³⁰P in the d5/2–s1/2–d3/2 shell model with pairing and quadrupole forces, spin 5

³⁰P is modelled as seven protons and seven neutrons outside an inert ¹⁶O core, in the finite basis of the orbits 0d5/2, 1s1/2 and 0d3/2 at ε = 0, 0.9 and 5.1 MeV. They interact only through isovector pairing of time-reversed states, with G = 0.5 MeV (so that a J = 0 pair in one orbit gains (j + ½)G), and the force −0.4 MeV·(r₁r₂/b²)² P₂(cos θ₁₂) between distinct nucleons, for oscillator orbitals of length b. Bound E, the lowest of the 9,598 levels with spin I = 5.

Bounds are rounded outwards (lower ones down, upper ones up). Gaps come from the printed numbers, and each set of other percentages is rounded to sum to 100%, counting any unlisted rest.

Diagonal elements of the interaction V, in MeV:
d5/2–d5/2, J = 0…5: −2.62, −0.74, −0.11, 0.46, 0.56, −0.40
d5/2–s1/2, J = 2, 3: 0.16, −0.80 (T = 0) and −0.16, 0.80 (T = 1)
d5/2–d3/2, J = 1…4: −0.87, 0.30, 0.43, −0.40 (T = 0) and −0.70, −0.08, 0.80, −0.16 (T = 1)
s1/2–s1/2, J = 0, 1: −0.50, 0
s1/2–d3/2, J = 1, 2: −0.80, −0.16 (T = 0) and 0.80, 0.16 (T = 1)
d3/2–d3/2, J = 0…3: −1.98, −0.20, 0.59, −0.20
Between J = 0 pairs in d5/2, s1/2, d3/2, V ≈ [−2.62, −2.25, −1.57; −2.25, −0.50, −1.84; −1.57, −1.84, −1.98].

Average over all determinants of protons (d5/2)⁶ (s1/2)¹, neutrons (d5/2)⁶ (s1/2)¹. Pair counts times means of the unrounded V, isospin 0 then 1, are 21·(−0.160) + 45·0.124 for d5/2–d5/2, 6·(−0.400) + 18·0.400 for d5/2–s1/2 and 0.75·0 + 0.25·(−0.500) for s1/2–s1/2. With Σε = 1.8, this centroid, taken without regard to spin, is 8.70.

H is the sum over 91 pairs of V + (ε₁ + ε₂)/13, whose lowest eigenvalues, with their (J, T), are at least −5.320 (0, 1), −2.382 (1, 0), −1.752 (3, 0) and −1.620 (2, 1). So E ≥ 91·(−5.320) ≥ −484.12. By Yang's bound one pair state holds at most 14·12/(2·24) = 7/2 pairs, so filling the multiplets gives E ≥ (21/2)·(−5.320) + (21/2)·(−2.382) + (49/2)·(−1.752) + (91/2)·(−1.620) ≥ −197.51.

Minimizing ⟨H⟩ over two-body density matrices that obey necessary conditions gives a lower bound. Coupled to good angular momentum, the matrix has 63 entries, with ⟨I²⟩ = 30 (which fixes the spin only on average). D, Q and G require ⟨O†O⟩ ≥ 0 for O = aa, a†a† and a†a, and T1 and T2 require ⟨O†O + OO†⟩ ≥ 0 for a†a†a† and a†a†a, in blocks labelled by the rank and isospin of O. Where a row's optimum clearly violates a block not yet imposed, one is named.
conditions | blocks, largest size | E ≥ | gap | violated eigenvalue | time
D | 10, 5 | −305.63 | 5797% | G(1, 0): −11 | 30 ms
DQ | 20, 5 | −128.42 | 2473% | G(1, 0): −4.0 | 40 ms
DG | 22, 8 | −21.94 | 475% | Q(2, 0): −0.17 | 60 ms
DQG | 32, 8 | −13.11 | 309% | T1(1/2, 1/2): −0.24 | 70 ms
+T1 | 45, 22 | −7.40 | 202% | T2(1/2, 1/2): −0.12 | 0.2 s
+T2 | 60, 66 | −2.15 | 104% | – | 0.9 s
From above, diagonalization (26,914 states, 3 s) gives 3.37. So −2.15 ≤ E ≤ 3.37 MeV, with the lower bound from the +T2 row, whose own certificate isn't printed. Gaps to that upper bound are shares of 5.33 MeV, the trial state's gain below the centroid.

In the trial state, the DQG certificate's squares make up its gap of 16.48 MeV (Q 54%, G 46%). Of its 12 G blocks, these matter most. Listed, from unrounded values, are the lowest eigenvalue at the DQ optimum, the MeV lost if the block is dropped, its squares' value in the trial state, and the main transitions in its leading square.
block | eigenvalue | loss | value | transitions
(1, 0) | −4.00 | 9.1 | 1.75 | 50% d3/2→d5/2, 21% d3/2→d3/2, 17% d5/2→d3/2
(0, 1) | −1.91 | 8.0 | 0.37 | 42% d5/2→d5/2, 31% s1/2→s1/2, 27% d3/2→d3/2
(1, 1) | −1.82 | 5.8 | 2.25 | 52% d3/2→d5/2, 21% d5/2→d5/2, 14% s1/2→s1/2
(2, 0) | −3.54 | 1.8 | 1.58 | 21% s1/2→d5/2, 21% d3/2→d5/2, 19% d5/2→s1/2
(3, 0) | −3.14 | 0.80 | 1.09 | 56% s1/2→d5/2, 43% d5/2→s1/2
(2, 1) | −0.88 | 0.20 | 0.51 | 33% s1/2→d5/2, 29% d3/2→s1/2, 26% d3/2→d5/2

The orbits' occupations (uncertified), and the number of pairs in the fullest J = 0 isotriplet:
optimum | d5/2 | s1/2 | d3/2 | pairs
DQ | 7.14 | 2.00 | 4.86 | 29.55
DQG | 7.88 | 2.26 | 3.86 | 4.38
+T1 | 8.52 | 2.62 | 2.85 | 4.22
+T2 | 8.81 | 2.79 | 2.40 | 3.20
diagonalization | 9.42 | 2.15 | 2.43 | 2.26

With ⟨H⟩ ≤ 3.37 added, the last rung proves that the lowest state has, on average, 6.61 to 10.85 nucleons in d5/2, 0.38 to 3.95 in s1/2 and 0.57 to 4.93 in d3/2. So d5/2 holds at least 1.15 fewer than the 12 of simple filling.